Sharing the kinetic energy among the terms of the potential −10/r + 0.5r³ + r⁴ in two dimensions

In the continuum in two dimensions, H = −∇² + V(r) (ħ = 1, mass ½), with V(r) = −10/r + 0.5r³ + r⁴. Bound the lowest level E for |m| = 1, |m| = 2 and |m| = 4 by splitting H into three one-term problems. Errors, in brackets, are relative to the kinetic energy.

Bounds are rounded outwards (lower ones down, upper ones up), and the scaled levels ε are rounded down. Errors come from the printed numbers.

Give each term a share x of T = −∇². The lowest level of a sum is at least the sum of the lowest levels, which by scaling are 100ε/x for −10/r, 0.5^(2/5) x^(3/5) ε for 0.5r³ and x^(2/3) ε for r⁴. Each ε is the level for coefficients of unit size. It depends on λ, where the centrifugal term is (λ² − ¼)/r². For −1/r, ε = −1/(1 + 2λ)². Validated node counts bound ε from below in the other cases. The best shares make ⟨T⟩ equal in the pieces' own ground states. Next, λ²/r² can have its own shares y, so that a piece's kinetic part is proportional to x(−d²/dr² − 1/(4r²)) + yλ²/r², and its own λ is λ√(y/x). The best y make the pieces agree on ⟨1/r²⟩ too. Moments are uncertified, as is a piece's slack, which is its energy in the true state minus its lowest level. Errors are measured from the middle of the true level's interval.

For |m| = 1, λ = 1, and the true level has −10.6275 < E < −10.6274, ⟨T⟩ ≈ 12.5 and ⟨1/r²⟩ ≈ 8.15. With ε = −1/9, 4.78991 and 5.39422, equal shares give −33.33 + 1.88 + 2.59, or E ≥ −28.9 (146%), and ⟨T⟩ ≈ 100, 3.38 and 5.19. Shares 0.9597, 0.0138 and 0.0265 give −11.578 + 0.278 + 0.479, or E ≥ −10.83 (1.6%), with ⟨T⟩ ≈ 12.1, 12.1 and 12.1, and ⟨1/r²⟩ ≈ 8.04, 5.77 and 5.56. With both kinds of share:
term | x | y | own λ | ε | level | ⟨1/r²⟩ | share of slack
−10/r | 0.897 | 0.97792 | 1.0441 | −0.104851 | −11.689 | 8.08 | 24%
0.5r³ | 0.032 | 0.00748 | 0.48348 | 3.40751 | 0.327 | 8.08 | 18%
r⁴ | 0.071 | 0.0146 | 0.45347 | 3.65801 | 0.627 | 8.07 | 58%
This sums to E ≥ −10.74 (0.90%), so y removes 44% of the error. The radial function r exp(−½r/b) has ⟨H⟩ ≈ 0.25/b² − 3.33333/b + 60b³ + 840b⁴. At b = 0.14 that is 12.7551 − 23.8095 + 0.1646 + 0.3227, so E ≤ −10.567 (0.48%). The radial function r exp(−½(r/b)^1.1) has ⟨H⟩ ≈ 0.374577/b² − 4.075/b + 29.1383b³ + 311.442b⁴. At b = 0.173 that is 12.5155 − 23.5549 + 0.1509 + 0.2790, so E ≤ −10.609 (0.15%).

For |m| = 2, λ = 2, and the true level has −0.7719 < E < −0.7718, ⟨T⟩ ≈ 9.50 and ⟨1/r²⟩ ≈ 1.73. With ε = −0.04, 7.64711 and 8.92808, equal shares give −12.000 + 2.998 + 4.292, or E ≥ −4.71 (41%), and ⟨T⟩ ≈ 36.0, 5.40 and 8.58. Shares 0.6551, 0.0849 and 0.26 give −6.106 + 1.320 + 3.637, or E ≥ −1.15 (4.0%), with ⟨T⟩ ≈ 9.32, 9.33 and 9.33, and ⟨1/r²⟩ ≈ 1.86, 1.50 and 1.46. With both kinds of share:
term | x | y | own λ | ε | level | ⟨1/r²⟩
−10/r | 0.35 | 0.7462 | 2.9203 | −0.0213707 | −6.10591 | 1.75
0.5r³ | 0.15 | 0.0638 | 1.3044 | 5.63648 | 1.36852 | 1.75
r⁴ | 0.5 | 0.19 | 1.2329 | 6.17873 | 3.89236 | 1.75
This sums to E ≥ −0.846 (0.78%), so y removes 80% of the error. The radial function r² exp(−½(r/b)^1.6) has ⟨H⟩ ≈ 1.68309/b² − 5.09012/b + 7.24841b³ + 41.7955b⁴. At b = 0.421 that is 9.4961 − 12.0905 + 0.5409 + 1.3130, so E ≤ −0.740 (0.34%).

For |m| = 4, λ = 4, and the true level has 10.9825 < E < 10.9826, ⟨T⟩ ≈ 13.8 and ⟨1/r²⟩ ≈ 0.690. With ε = −1/81, 13.8888 and 17.0776, equal shares give −3.70 + 5.44 + 8.21, or E ≥ 9.9 (7.8%), and ⟨T⟩ ≈ 11.1, 9.80 and 16.4. Shares 0.299, 0.141 and 0.56 give −4.129 + 3.249 + 11.603, or E ≥ 10.72 (1.9%), with ⟨T⟩ ≈ 13.8, 13.8 and 13.8, and ⟨1/r²⟩ ≈ 0.767, 0.677 and 0.664. With both kinds of share:
term | x | y | own λ | ε | level | ⟨1/r²⟩
−10/r | 0.086 | 0.343 | 7.9884 | −0.00346971 | −4.0345 | 0.692
0.5r³ | 0.17 | 0.136 | 3.5777 | 12.5223 | 3.2775 | 0.690
r⁴ | 0.744 | 0.521 | 3.3473 | 14.2799 | 11.7248 | 0.691
This sums to E ≥ 10.967 (0.11%), so y removes 94% of the error. The radial function r⁴ exp(−½(r/b)^2.1) has ⟨H⟩ ≈ 5.6836/b² − 5.14837/b + 4.93687b³ + 23.0538b⁴. At b = 0.642 that is 13.7897 − 8.0193 + 1.3063 + 3.9164, so E ≤ 10.994 (0.083%).